Orientation of ¹²⁰Sn⁸⁰Se in 1.5 kV/cm and 30 GW/cm²

Treat ¹²⁰Sn⁸⁰Se as a rigid linear rotor with B = 1.92 GHz. A static field of 1.5 kV/cm acts on its dipole of 3.16 D, and a nonresonant laser of 30 GW/cm², polarized along that field, acts on its polarizability anisotropy of 7.4 Å³ (B3LYP/def2-TZVPPD). The coupling is 0.5034 GHz per D·kV/cm and 0.3163 GHz per Å³·GW/cm². In units of B, rounded, with constants dropped and nuclear spin ignored,

H = J² − 1.24 cos θ − 36.6 cos²θ,

where θ is the angle between axis and field. The angular momentum J has projection M = 0 on the field. Bound the lowest energy E in this sector, and its ⟨cos θ⟩. All claims are about this model, not about experiment.

Bounds, including derived ones and the tabulated min U and max U, are rounded outwards (lower ones down, upper ones up). Slacks come from the printed numbers.

Put c = cos θ and write the state's θ dependence as f(c). Then H takes f to −(1 − c²)f″ + 2cf′ + (−1.24c − 36.6c²)f. Dropping the derivatives gives E ≥ −37.84, from c = 1. The field-free state f = 1 has ⟨c⟩ = 0 and ⟨c²⟩ = 1/3, so E ≤ −12.20.

For f = exp(∫W dc) the local energy is

U = −1.24c − 36.6c² + 2cW − (1 − c²)(W′ + W²),

and Barta's inequalities put E between its least and greatest values on [−1, 1]. The least is concave in W, so finding a good polynomial W is a convex problem.

W = 0.6 gives U = −0.36 − 0.04c − 36.24c², with minima −36.6 at c = −1 and −36.6 at c = 1.

W = 0.8 + 4.8c gives U = −5.44 − 7.32c − 44.6c² + 7.68c³ + 23.04c⁴, with minima −27.360 at c = −1 and −27.447 at c = 0.91.

W = 2.996 + 5.029c − 2.477c² gives U ≈ −14.00502 − 20.42777c − 22.98564c² + 45.13943c³ + 4.31313c⁴ − 24.91367c⁵ + 6.13553c⁶, with minima −26.7444 at c = −0.95, −26.7455 at c = 0.83 and −26.7440 at c = 1.

In the table, Ritz's upper bound uses a polynomial f of one degree more than W. Degree 25 gives E ≤ −26.67813963, which is 14.5 below the field-free state's energy. Slack is the distance from min U up to that bound, relative to 14.5. The moments are those of the dual optimum, an uncertified distribution on the lowest points of U.

degree of W | min U | slack | max U | Ritz | ⟨c⟩ | ⟨c²⟩ | time
0 | −36.7 | 69% | 0 | −20.0 | 0.000 | 1.000 | 30 ms
1 | −27.45 | 5.3% | −5 | −23.8 | 0.831 | 0.839 | 40 ms
2 | −26.746 | 0.47% | −10 | −25.5 | 0.896 | 0.835 | 70 ms
3 | −26.718 | 0.27% | −12 | −26.33 | 0.784 | 0.835 | 90 ms
5 | −26.6807 | 0.018% | −16 | −26.664 | 0.907 | 0.835 | 200 ms
7 | −26.67829 | 0.0010% | −20.6 | −26.67795 | 0.909 | 0.836 | 300 ms
10 | −26.678162 | 0.00015% | −22.9 | −26.67813956 | 0.910 | 0.836 | 700 ms

The state of degree 25 has ⟨c⟩ = 0.910 and ⟨c²⟩ = 0.836. Altogether −26.678162 ≤ E ≤ −26.67813963, or about −51.22 GHz for ¹²⁰Sn⁸⁰Se. Barta's lower bound is closer than Ritz's upper one at degree 1, 2, 3, 5 and 7. The constant W = 1.24/2 would make U flat, and the bound exact, if the cos²θ coupling were W² ≈ 0.384 in place of 36.6.

E is concave in the coupling x = 1.24 of cos θ, with slope −⟨cos θ⟩. Lower bounds on either side (each from its own W), with the Ritz bound at x (rounded up), therefore enclose the slope. W of degree 0 gives E ≥ −54 at x = −28.76 and E ≥ −55 at 31.24, so (−54 + 26)/30 ≤ ⟨cos θ⟩ ≤ (−26 + 55)/30, or −1.0 ≤ ⟨cos θ⟩ ≤ 1.0 (which says nothing). W of degree 1 gives E ≥ −27.9 at x = −1.76 and E ≥ −30 at 4.24, so (−27.9 + 26.6)/3 ≤ ⟨cos θ⟩ ≤ (−26.6 + 30)/3, or −0.5 ≤ ⟨cos θ⟩ ≤ 1.2 (one side is trivial). W of degree 10 gives E ≥ −26.587215 at x = 1.14 and E ≥ −26.769117 at 1.34, so (−26.587215 + 26.678139)/0.1 ≤ ⟨cos θ⟩ ≤ (−26.678139 + 26.769117)/0.1, or 0.90924 ≤ ⟨cos θ⟩ ≤ 0.90978. The mean dipole of ¹²⁰Sn⁸⁰Se along the field is between 2.8731 and 2.8750 D.

Gaps and ratios use the printed bounds unless stated. Intermediate decimals and uncertified values are each rounded from full precision. The final lower bound is the table's at degree 10.